Bose–Hubbard model on the rock-salt lattice at filling 2

Each site of the infinite rock-salt lattice (simple cubic, with A and B sites alternating) holds any number of bosons, n = b†b. An A site (1/2 of all) has 6 neighbours, and a B site has 6 neighbours.
H = −Σ_⟨ij⟩ K_ij + Σ u_i, with K_ij = b_i†b_j + h.c. and u = 30n(n − 1), to which B sites add 60n.
Bound e, the lowest energy per site at mean density ⟨n⟩ = 2.

Bounds and percentage ranges are rounded outwards (lower ends down, upper ends up), and the tail's coefficients down. Gaps and other percentages come from the printed numbers.

Anderson's bound writes H as a sum of overlapping cluster Hamiltonians h, each at least its lowest level. A chemical potential handles the density: replacing u by v = u − 110n shifts e by −220. Each h conserves N = Σ n, so small N can be diagonalized (levels at or near the minimum are rounded down, to certified floors). For the tail of large N, h is bounded by a sum of one-site floors, since ±K_ij ≤ n_i + n_j.
A bond, from A to B, has h = −K₁₂ + (1/6)v₁ + (1/6)v₂. On |0, 4⟩, |1, 3⟩, |2, 2⟩, |3, 1⟩, |4, 0⟩ it is [80/3, −2, 0, 0, 0; −2, −40/3, −√6, 0, 0; 0, −√6, −100/3, −√6, 0; 0, 0, −√6, −100/3, −2; 0, 0, 0, −2, −40/3]. For N = 0…5 the lowest levels are 0, −18.432, −28.128, −35.659, −36.0042, −33.166. For whole n the floor is 5n² − (73/3)n ≥ 10n − 58 on A and 5n² − (43/3)n ≥ 10n − 86/3 on B, so h ≥ 10N − 260/3, which is at least −26.6667 from N = 6 on. So e ≥ 220 + 3 × (−36.0042) ≥ 111.987.

For the star of bonds around an A site, let h be 0.56u − 65.8n at the centre, plus the mean of 0.46u − 53.8n − 3.06K over its 6 neighbours. For N = 0…16 the lowest levels are 0, −65.825, −98.112, −103.28, −108.168, −112.828, −117.271, −121.479, −125.382, −127.215, −128.026, −128.3438, −128.271, −127.807, −126.854, −124.931, −121.448. For whole n the floor is 16.8n² − 85.66n ≥ 4.2n − 118.38 on the centre and 2.3n² − 7.1767n ≥ 4.2n − 13.5534 on each of 6 tips, so h ≥ 4.2N − 199.71, which is at least −128.31 from N = 17 on.
For the star of bonds around a B site, let h be 0.54u − 64.5n at the centre, plus the mean of 0.44u − 52.5n − 2.94K over its 6 neighbours. For N = 0…22 the lowest levels are 0, −32.162, −41.272, −50.266, −59.148, −67.916, −76.561, −85.066, −90.405, −95.348, −100.001, −104.393, −108.506, −112.251, −114.261, −115.2, −115.656, −115.7315, −115.431, −114.666, −113.026, −109.793, −105.987. For whole n the floor is 16.2n² − 51.24n ≥ 4n − 45.68 on the centre and 2.2n² − 11.44n ≥ 4n − 26.56 on each of 6 tips, so h ≥ 4N − 205.04, which is at least −113.04 from N = 23 on.
The stars add up to H with u replaced by u − 118.3n, so e ≥ 236.6 + 1/2 × (−128.3438) + 1/2 × (−115.7315) ≥ 114.562.

Trial states bound e from above. The best Gutzwiller product of one-site states that was found has probabilities P(0), P(1), … ≈ <0.001, 0.006, 0.506, 0.478, 0.010, <0.001, … with |⟨b⟩| = 1.07 on A, and 0.004, 0.496, 0.488, 0.012, <0.001, … with |⟨b⟩| = 0.88 on B. From its unrounded amplitudes, on-site energy 120.987 and hopping −5.6299 give e ≤ 115.358. Products of clusters of 2 sites, holding 1/6 of the bonds, give 115.318. Those of 4 sites, holding 1/3 of the bonds, give 115.277.

In the table, a cluster's bonds first have equal weights within a class, each with its share of its ends. Then each u, n and bond gets its own weight. The chemical potential is optimized for every entry. Sectors up to the listed N are certified one by one, on symmetric states, which hold the lowest level by Perron–Frobenius. Gaps from the reweighted bounds to 115.277 are relative to T = 5.71, the size of the hopping energy in the cluster product.
clusters | sites | N ≤ | states in the largest sector | e ≥ (equal) | e ≥ (reweighted) | gap | seconds
bonds | 2 | 24 | 25 | 111.987 | 111.987 | 58% | 0.1
4-rings | 4 | 12 | 140 | 113.770 | 113.770 | 26% | 0.1
two 4-rings on one bond | 6, 6 | 18 | 17017 | 114.188 | 114.282 | 17% | 16
stars | 7, 7 | 26 | 4542 | 114.591 | 114.607 | 12% | 6

Once averaged over the lattice's symmetries, a state has the same ⟨n⟩, ⟨u⟩ and ⟨K⟩ throughout each class, and reweighting exploits that. The optimum of the equally weighted stars has these uncertified averages:
part | averages | its best share of the class's u or K
α: 1 A site of degree 6 | ⟨n⟩ = 2.50, ⟨u⟩ = 121.36 | 0.55
β: 6 B sites of degree 1 | ⟨n⟩ = 1.58, ⟨u⟩ = 130.93 | 0.45
6 bonds α–β | ⟨K⟩ = 2.18 | 0.50
γ: 1 B site of degree 6 | ⟨n⟩ = 1.50, ⟨u⟩ = 120.90 | 0.55
δ: 6 A sites of degree 1 | ⟨n⟩ = 2.42, ⟨u⟩ = 110.83 | 0.45
6 bonds γ–δ | ⟨K⟩ = 2.09 | 0.50
After reweighting, ⟨u⟩ = 119.45 on A sites, ⟨u⟩ = 122.53 on B sites and ⟨K⟩ = 2.13 on bonds. Leaving the weights of n, of u or of the bonds unoptimized gives 114.601, 114.600 or 114.607. With all weights free, also making equivalent sites agree on every P(n) up to n = 5 adds nothing visible. Thus 114.607 ≤ e ≤ 115.277, and the Gutzwiller bound is too high by 1.4% to 14% of T.

With the hopping scaled by s, using reweighted 4-rings:
s | e ≥ | Gutzwiller e ≤ | its largest |⟨b⟩|
1/4 | 118.629 | 119.024 | 0.92
1/2 | 117.125 | 117.927 | 0.97
3/4 | 115.501 | 116.704 | 1.02
5/4 | 111.942 | 113.892 | 1.11
3/2 | 110.029 | 112.315 | 1.15
2 | 105.980 | 108.866 | 1.22
As e is concave in s, the true hopping energy at s = 1 is at least (105.98 − 115.277)/1 = −9.297 and at most (115.277 − 118.629)/0.75 < −4.469.